When does the well r²e^(−r) first bind in the s wave? Pointwise and averaged bounds

Take H = −∇² − g v(r) (ħ = 1, mass ½) in the continuum in three dimensions, with v(r) = r²e^(−r). Bound states with ℓ = 0 appear at g = g₁, g₂, …. Write the radial function at zero energy as f/r, and bound g₁ by iterating from f₀ = 1. Compare the start 1 − e^(−2r), and the case of v multiplied by e^(−r).

Bounds are rounded outwards (lower ones down, upper ones up), and Temple's parameter ρ is rounded down. Errors and gaps come from the printed numbers.

Let h = Gf be the bounded solution of −h″ = v f with h(0) = 0. G has a positive kernel and eigenvalues 1/gⱼ, so g₁ lies between the extremes of f/Gf for any positive f (Collatz–Wielandt). Put fₙ₊₁ = Gfₙ.

v f₀ = r²e^(−r)
f₁ = 6 − (6 + 4r + r²)e^(−r)
f₀/f₁ has its minimum 1/6 = 1/6 ≈ 0.16667 at r = ∞, and diverges at r = 0.
v f₁ = 6r²e^(−r) − (6r² + 4r³ + r⁴)e^(−2r)
f₂ = 231/8 − (36 + 24r + 6r²)e^(−r) + (57/8 + 21r/2 + 27r²/4 + 2r³ + r⁴/4)e^(−2r)
f₁/f₂ has its minimum 6/(231/8) = 16/77 ≈ 0.20779 at r = ∞, and has its maximum, from the slopes, 2/(33/4) = 8/33 ≈ 0.24242 at r = 0.
v f₂ = 231r²e^(−r)/8 − (36r² + 24r³ + 6r⁴)e^(−2r) + (57r²/8 + 21r³/2 + 27r⁴/4 + 2r⁵ + r⁶/4)e^(−3r)
f₃ = 390821/2916 − (693/4 + 231r/2 + 231r²/8)e^(−r) + (171/4 + 63r + 81r²/2 + 12r³ + 3r⁴/2)e^(−2r) − (10283/2916 + 3983r/486 + 1883r²/216 + 833r³/162 + 191r⁴/108 + r⁵/3 + r⁶/36)e^(−3r)
f₂/f₃ has its minimum (231/8)/(390821/2916) = 168399/781642 ≈ 0.21544 at r = ∞, and has its maximum, from the slopes, (33/4)/(9145/243) = 8019/36580 ≈ 0.21922 at r = 0. Then f₄ is found in the same way, but not written out.

G is symmetric, so aᵢ₊ⱼ = ∫₀^∞ v fᵢ fⱼ dr depends only on i + j, and each aₖ/aₖ₊₁ is a Rayleigh quotient above g₁.
a₀ = 2
a₁ = 12 − 3/2 − 3/2 − 3/4 = 33/4 = 8.25, a₀/a₁ = 8/33 ≈ 0.2424242
a₂ = 231/4 − 9 − 9 − 9/2 + 19/36 + 7/9 + 2/3 + 80/243 + 20/243 = 9145/243 ≈ 37.63374, a₁/a₂ = 8019/36580 ≈ 0.2192182
a₃ = 114999641/663552 ≈ 173.3092, a₂/a₃ ≈ 0.2171480
a₄ ≈ 799.0496, a₃/a₄ ≈ 0.2168941

Temple's inequality needs a number ρ ≤ g₂. Here Tr G = ∫ r v dr = 6, so g₁ ≤ a₁/a₂ ≤ 0.2193 gives g₂ ≥ 1/(6 − 1/0.2193) ≥ 0.694. With ρ = 0.694, g₁ ≥ (ρaₖ₊₁ − aₖ)/(ρaₖ₊₂ − aₖ₊₁) if the numerator is positive, and k = 0 gives about 3.72550/17.8678. The row for fₙ gives the extremes of fₙ₋₁/fₙ, and then Temple's lower and Rayleigh's upper bound from the unrounded moments up to a₂ₙ, each pair with its relative gap.

iterate | least ratio | greatest | gap/g₁ | Temple | Rayleigh | gap/g₁
f₁ | 0.166 | none | open | 0.2085 | 0.2193 | 5.0%
f₂ | 0.2077 | 0.243 | 16% | 0.216778 | 0.216895 | 0.054%
f₃ | 0.2154 | 0.2193 | 1.8% | 0.2168539 | 0.21685598 | 0.00096%
f₄ | 0.21665 | 0.21715 | 0.23% | 0.216855232 | 0.216855272 | 0.000018%

A validated node count gives 0.2168552579 < g₁ < 0.2168552580, and g₂ ≈ 1.580. Measured from the middle of that interval, the last step divided the least ratio's error by 7.1 and Rayleigh's by 51. Knowing g₂ ≥ 1.58 would raise Temple's bound at f₂ to 0.2168537, and cut its error from 0.036% to 0.00072%.

Starting instead from f₀ = 1 − e^(−2r):
v f₀ = r²e^(−r) − r²e^(−3r)
f₁ = 160/27 − (6 + 4r + r²)e^(−r) + (2/27 + 4r/27 + r²/9)e^(−3r)
f₀/f₁ has its minimum 1/(160/27) = 27/160 = 0.16875 at r = ∞, and has its maximum, from the slopes, 2/(52/27) = 27/26 ≈ 1.0385 at r = 0.
v f₁ = 160r²e^(−r)/27 − (6r² + 4r³ + r⁴)e^(−2r) + (2r²/27 + 4r³/27 + r⁴/9)e^(−4r)
f₂ = 131047/4608 − (320/9 + 640r/27 + 160r²/27)e^(−r) + (57/8 + 21r/2 + 27r²/4 + 2r³ + r⁴/4)e^(−2r) − (13/1536 + 11r/432 + 59r²/1728 + 5r³/216 + r⁴/144)e^(−4r)
f₁/f₂ has its minimum (160/27)/(131047/4608) = 81920/393141 ≈ 0.20837 at r = ∞, and has its maximum, from the slopes, (52/27)/(9343/1152) = 6656/28029 ≈ 0.23747 at r = 0.
a₀ = 2 − 4/27 + 2/125 = 6304/3375 ≈ 1.867852
a₁ = 372047/46656 ≈ 7.974258, a₀/a₁ = 10893312/46505875 ≈ 0.2342352
a₂ ≈ 36.453526, a₁/a₂ ≈ 0.2187514
So a₁/a₂ gives g₁ ≤ 0.2188, an error of 0.90% instead of 1.1%, and f₁/f₂ lies between 0.2083 and 0.238, a gap of 14% instead of 16%.

For v multiplied by e^(−r), from f₀ = 1:
v f₀ = r²e^(−2r)
f₁ = 3/8 − (3/8 + r/2 + r²/4)e^(−2r)
f₀/f₁ has its minimum 1/(3/8) = 8/3 ≈ 2.6667 at r = ∞, and diverges at r = 0.
v f₁ = 3r²e^(−2r)/8 − (3r²/8 + r³/2 + r⁴/4)e^(−4r)
f₂ = 231/2048 − (9/64 + 3r/16 + 3r²/32)e^(−2r) + (57/2048 + 21r/256 + 27r²/256 + r³/16 + r⁴/64)e^(−4r)
f₁/f₂ has its minimum (3/8)/(231/2048) = 256/77 ≈ 3.3247 at r = ∞, and has its maximum, from the slopes, (1/4)/(33/512) = 128/33 ≈ 3.8788 at r = 0.
a₀ = 1/4 = 0.25
a₁ = 3/32 − 3/256 − 3/256 − 3/512 = 33/512 ≈ 0.06445313, a₀/a₁ = 128/33 ≈ 3.878788
a₂ = 9145/497664 ≈ 0.01837585, a₁/a₂ = 32076/9145 ≈ 3.507490
a₃ ≈ 0.005288976, a₂/a₃ ≈ 3.474369
a₄ ≈ 0.001524066, a₃/a₄ ≈ 3.470306
Tr G = 3/8 = 0.375 and g₁ ≤ a₁/a₂ ≤ 3.508 allow ρ = 11.1. Temple's quotient at f₂ is about 0.0403318/0.0116282, so the moments give 3.4684 ≤ g₁ ≤ 3.47031, while f₁/f₂ lies between 3.32 and 3.88. These gaps are 0.055% and 16% of the node count's g₁ ≈ 3.470.